The curvature of the energy in N for hard-core bosons on two tetrahedra that share an edge

The bonds ⟨ij⟩ are 1–2, 1–3, 1–4, 2–3, 2–4, 3–4, 3–5, 3–6, 4–5, 4–6, 5–6. N bosons, at most one to a site, have H = Σ [V nᵢnⱼ − t(bᵢ†bⱼ + bⱼ†bᵢ)]. With E(N) the lowest eigenvalue, is G = E(N + 1) + E(N − 1) − 2E(N) positive?
  (a) N = 4; t = 1; V = 1 on 3–4 and 6 elsewhere
  (b) N = 4; t = 1; V = 2
  (c) N = 4; t = 1 on 1–2, 3–4, 5–6 and 2 elsewhere; V = 4 on 1–2, 3–4, 5–6 and 1 elsewhere

Bounds are rounded outwards (lower ones down, upper ones up). Percentages come from the rounded numbers as printed.

(a) Take N = 3. No off-diagonal element is positive, so by Perron–Frobenius some ground state is nonnegative and has every symmetry. Up to the site permutations (1 5 2 6), (1 2) and (3 4), the amplitudes (with their weights) are ψ₁ on 111000 (4), ψ₂ on 110010 (4), ψ₃ on 101100 (4), ψ₄ on 101010 (8). The weight w counts the configurations that share an amplitude. H is symmetric for the squared norm Σ wψ², and ⟨H⟩ = Σ wψ(Hψ)/Σ wψ². On the amplitudes, H acts as
  (Hψ)₁ = 17ψ₁ − 2ψ₂ − 2ψ₃
  (Hψ)₂ = −2ψ₁ + 5ψ₂ − 4ψ₄
  (Hψ)₃ = −2ψ₁ + 12ψ₃ − 4ψ₄
  (Hψ)₄ = −2ψ₂ − 2ψ₃ + 9ψ₄
For any positive ψ, the lowest level is a weighted average of the entry-by-entry ratios Hψ/ψ, as the overlap of ψ with that nonnegative ground state shows. So the least ratio is a lower bound (Barta), while ⟨H⟩ is an upper bound. ψ = (3, 17, 4, 7) gives Hψ = (9, 51, 14, 21), with ratios 3, 3, 3.5, 3. The least gives E(3) ≥ 3, and ⟨H⟩ = (108 + 3468 + 224 + 1176)/(36 + 1156 + 64 + 392) = 311/103 ≤ 3.0195.

Take N = 4. The amplitudes (with their weights) are ψ₁ on 111100 (2), ψ₂ on 111010 (8), ψ₃ on 110011 (1), ψ₄ on 101110 (4). Now
  (Hψ)₁ = 31ψ₁ − 4ψ₂
  (Hψ)₂ = −ψ₁ + 22ψ₂ − ψ₃ − 2ψ₄
  (Hψ)₃ = −8ψ₂ + 12ψ₃
  (Hψ)₄ = −4ψ₂ + 23ψ₄
ψ = (1, 4, 38, 2) gives Hψ = (15, 45, 424, 30), with ratios of about 15, 11.25, 11.16, 15. The least gives E(4) ≥ 212/19 ≥ 11.1578, and ⟨H⟩ = (30 + 1440 + 16112 + 240)/(2 + 128 + 1444 + 16) = 8911/795 ≤ 11.2089.

Take N = 5. The amplitudes (with their weights) are ψ₁ on 111110 (4), ψ₂ on 111011 (2). Now
  (Hψ)₁ = 42ψ₁ − 2ψ₂
  (Hψ)₂ = −4ψ₁ + 35ψ₂
ψ = (1, 4) gives Hψ = (34, 136), and the ratios are all equal, so E(5) = 34.

Hence G ≥ 34 + 3 − 2·11.2089 = 14.5822 and G ≤ 34 + 3.0195 − 2·11.1578 = 14.7039, a range of 0.83% of the uncertified numerical value 14.630. So G > 0, and at any chemical potential μ strictly between 8.2089 and 22.7911, E − μN is lower at N = 4 than at 3 or 5.

(b) Take N = 3. Up to the site permutations (1 5 2 6), (1 2) and (3 4), the amplitudes (with their weights) are ψ₁ on 111000 (4), ψ₂ on 110010 (4), ψ₃ on 101100 (4), ψ₄ on 101010 (8). Now
  (Hψ)₁ = 5ψ₁ − 2ψ₂ − 2ψ₃
  (Hψ)₂ = −2ψ₁ + ψ₂ − 4ψ₄
  (Hψ)₃ = −2ψ₁ + 5ψ₃ − 4ψ₄
  (Hψ)₄ = −2ψ₂ − 2ψ₃ + ψ₄
ψ = (7, 18, 9, 14) gives Hψ = (−19, −52, −25, −40), with ratios of about −2.71, −2.89, −2.78, −2.86. The least gives E(3) ≥ −26/9 ≥ −2.8889, and ⟨H⟩ = (−532 − 3744 − 900 − 4480)/(196 + 1296 + 324 + 1568) = −1207/423 ≤ −2.8534.

Take N = 4. The amplitudes (with their weights) are ψ₁ on 111100 (2), ψ₂ on 111010 (8), ψ₃ on 110011 (1), ψ₄ on 101110 (4). Now
  (Hψ)₁ = 12ψ₁ − 4ψ₂
  (Hψ)₂ = −ψ₁ + 6ψ₂ − ψ₃ − 2ψ₄
  (Hψ)₃ = −8ψ₂ + 4ψ₃
  (Hψ)₄ = −4ψ₂ + 8ψ₄
ψ = (2, 5, 15, 3) gives Hψ = (4, 7, 20, 4), with ratios of about 2, 1.4, 1.33, 1.33. The least gives E(4) ≥ 4/3 ≥ 1.3333, and ⟨H⟩ = (16 + 280 + 300 + 48)/(8 + 200 + 225 + 36) = 92/67 ≤ 1.3732.

Take N = 5. The amplitudes (with their weights) are ψ₁ on 111110 (4), ψ₂ on 111011 (2). Now
  (Hψ)₁ = 15ψ₁ − 2ψ₂
  (Hψ)₂ = −4ψ₁ + 11ψ₂
ψ = (11, 30) gives Hψ = (105, 286), with ratios of about 9.55, 9.53. The least gives E(5) ≥ 143/15 ≥ 9.5333, and ⟨H⟩ = (4620 + 17160)/(484 + 1800) = 5445/571 ≤ 9.5360.

Hence G ≥ 9.5333 − 2.8889 − 2·1.3732 = 3.898 and G ≤ 9.536 − 2.8534 − 2·1.3333 = 4.016, a range of 3.0% of the numerical value 3.938. So G > 0, and at any chemical potential μ strictly between 4.2621 and 8.1601, E − μN is lower at N = 4 than at 3 or 5.

(c) Take N = 3. Up to the site permutations (1 5 2 6), (1 2) and (3 4), the amplitudes (with their weights) are ψ₁ on 111000 (4), ψ₂ on 110010 (4), ψ₃ on 101100 (4), ψ₄ on 101010 (8). Now
  (Hψ)₁ = 5ψ₁ − 4ψ₂ − 4ψ₃
  (Hψ)₂ = −4ψ₁ + 3ψ₂ − 8ψ₄
  (Hψ)₃ = −4ψ₁ + 5ψ₃ − 8ψ₄
  (Hψ)₄ = −4ψ₂ − 4ψ₃ − ψ₄
ψ = (15, 26, 22, 28) gives Hψ = (−117, −206, −174, −220), with ratios of about −7.8, −7.92, −7.91, −7.86. The least gives E(3) ≥ −103/13 ≥ −7.9231, and ⟨H⟩ = (−7020 − 21424 − 15312 − 49280)/(900 + 2704 + 1936 + 6272) ≤ −7.8763.

Take N = 4. The amplitudes (with their weights) are ψ₁ on 111100 (2), ψ₂ on 111010 (8), ψ₃ on 110011 (1), ψ₄ on 101110 (4). Now
  (Hψ)₁ = 12ψ₁ − 8ψ₂
  (Hψ)₂ = −2ψ₁ + 5ψ₂ − 2ψ₃ − 4ψ₄
  (Hψ)₃ = −16ψ₂ + 8ψ₃
  (Hψ)₄ = −8ψ₂ + 6ψ₄
ψ = (13, 24, 36, 22) gives Hψ = (−36, −66, −96, −60), with ratios of about −2.77, −2.75, −2.67, −2.73. The least gives E(4) ≥ −36/13 ≥ −2.7693, and ⟨H⟩ = (−936 − 12672 − 3456 − 5280)/(338 + 4608 + 1296 + 1936) = −3724/1363 ≤ −2.7322.

Take N = 5. The amplitudes (with their weights) are ψ₁ on 111110 (4), ψ₂ on 111011 (2). Now
  (Hψ)₁ = 13ψ₁ − 4ψ₂
  (Hψ)₂ = −8ψ₁ + 11ψ₂
ψ = (16, 27) gives Hψ = (100, 169), with ratios of about 6.25, 6.26. The least gives E(5) ≥ 25/4 = 6.25, and ⟨H⟩ = (6400 + 9126)/(1024 + 1458) = 7763/1241 ≤ 6.2555.

Hence G ≥ 6.25 − 7.9231 − 2·(−2.7322) = 3.7913 and G ≤ 6.2555 − 7.8763 − 2·(−2.7693) = 3.9178, a range of 3.3% of the numerical value 3.844. So G > 0, and at any chemical potential μ strictly between 5.1909 and 8.9822, E − μN is lower at N = 4 than at 3 or 5.